Free energy of the spin-½ Heisenberg antiferromagnet on the checkerboard lattice at T = 6

The infinite checkerboard lattice has sites A and B in each cell (x,y). The bonds are A–A(1,0), A–B, A–B(1,0), A–B(0,−1), A–B(1,−1), B–B(0,1) and their translates, where a bare letter means cell 0. Each site has Pauli matrices σ = (X, Y, Z), and H is the sum of σᵢ·σⱼ over bonds. Bound f = −T ln tr e^(−H/T) per site.

Bounds are rounded outwards (lower ones down, upper ones up). Gaps and their scale Δ come from the printed numbers, and Δ is rounded up.

Cover the lattice with copies of a tile of N sites. The product of their Gibbs states gives Nf ≤ −T ln tr e^(−H_tile/T) + ⟨cut bonds⟩ (Gibbs–Bogoliubov). For a lower bound, put bonds related by H's symmetries in one class, and divide each coupling in the tile by the share of its class that the tiles keep. H is then the mean of that tiling's symmetric images, and as f is concave in H, Nf is at least the scaled tile's free energy.

The tile 1 = A, 2 = B has these levels.
total spin 0: −3
total spin 1: 1
The trace is e^(1/2) + 3e^(−1/6) ≈ 4.18817, and the cut bonds average zero, so f ≤ −4.2967. It lacks a class of bond, and so gives no lower bound.

The tile 1 = B(0,−1), 2 = A(−1,0), 3 = A, 4 = B, repeated by (2,0) and (1,1), has these levels.
total spin 0: −6 (×2)
total spin 1: −2 (×3)
total spin 2: 6
The trace is 2e^(1) + 9e^(1/3) + 5e^(−1) ≈ 19.836, so f ≤ −4.4812. Scaling 1–2, 1–3, 2–3, 1–4, 2–4, 3–4 by 2 makes the trace 2e^(2) + 9e^(2/3) + 5e^(−2) ≈ 32.984, so f ≥ −5.2441.

These are the bounds from the most compact tiles found, with times that leave out that search.
N | bonds kept | f ≥ | f ≤ | time
2 | 1 of 6 | – | −4.2967 | 0.01 s
4 | 6 of 12 | −5.2441 | −4.4812 | 0.01 s
8 | 14 of 24 | −5.1880 | −4.5452 | 0.04 s
10 | 18 of 30 | −5.1328 | −4.5536 | 0.2 s
12 | 23 of 36 | −5.0977 | −4.5794 | 2 s

Now order the sites by y, then x, then letter. Give each a shield, a few earlier sites, and let h be its bonds to earlier sites. By strong subadditivity, f is at least the mean over sites of ⟨h⟩ − T[S(site and shield) − S(shield)]. Each term alone is at least −T ln λmax(R), where R is e^(−h/T) traced over the site.
A has the earlier neighbours A(−1,0), B(1,−1), B(0,−1), and R has eigenvalues 2.094 (×4), 2.484 (×4). Its shield then grows by B(2,−1), B(−1,0), B(3,−1).
B has the earlier neighbours A, A(−1,0), B(0,−1), and R has eigenvalues 2.094 (×4), 2.484 (×4). Its shield then grows by B(−1,0), B(−2,0), B(1,−1).
So −3 ln(2.484 × 2.484) gives f ≥ −5.46. The Markov entropy decomposition instead minimizes that mean over density matrices that agree wherever their images under H's symmetries overlap, with shields grown to k sites. Its gap to the best tiling's f ≤ −4.5794 is given relative to Δ = 0.642, the most that the best lower bound lets f lie below −T ln 2.
k | unknown averages | f ≥ | gap/Δ | time
3 | 11 | −4.8510 | 42% | 0.1 s
4 | 42 | −4.8056 | 35% | 0.2 s
5 | 162 | −4.8027 | 35% | 0.9 s
6 | 588 | −4.8004 | 34% | 6 s

These are some uncertified averages in the density matrices that attain those bounds, with a dash where none of them holds the sites.
average | k = 3 | k = 4 | k = 6
⟨XX⟩ on A, A(1,0) | −0.124 | −0.131 | −0.130
⟨XX⟩ on A, B | −0.144 | −0.131 | −0.129
⟨ZZ⟩ on A, B(2,−1) | 0.207 | 0.035 | 0.013
⟨ZZ⟩ on A(−1,0), B(2,−1) | – | −0.111 | −0.008
⟨ZZ⟩ on B(1,−1), B(0,−1) | 0.214 | 0.039 | 0.027
⟨ZZ⟩ on B(0,−1), B(2,−1) | – | −0.111 | −0.004
⟨ZZ⟩ on B(0,−1), B(−1,0) | – | −0.089 | 0.011

For comparison, the high-temperature series −T ln 2 − (9/2)T⁻¹ + 3T⁻² + (63/4)T⁻³ is no bound. It is set beside the bounds on f here.
T | k = 5 ≥ | tiles ≤ | series
24 | −16.818 | −16.752 | −16.817
12 | −8.669 | −8.544 | −8.663
6 | −4.803 | −4.579 | −4.753
3 | −3.157 | −2.786 | −2.663
3/2 | −2.651 | −2.074 | 1.960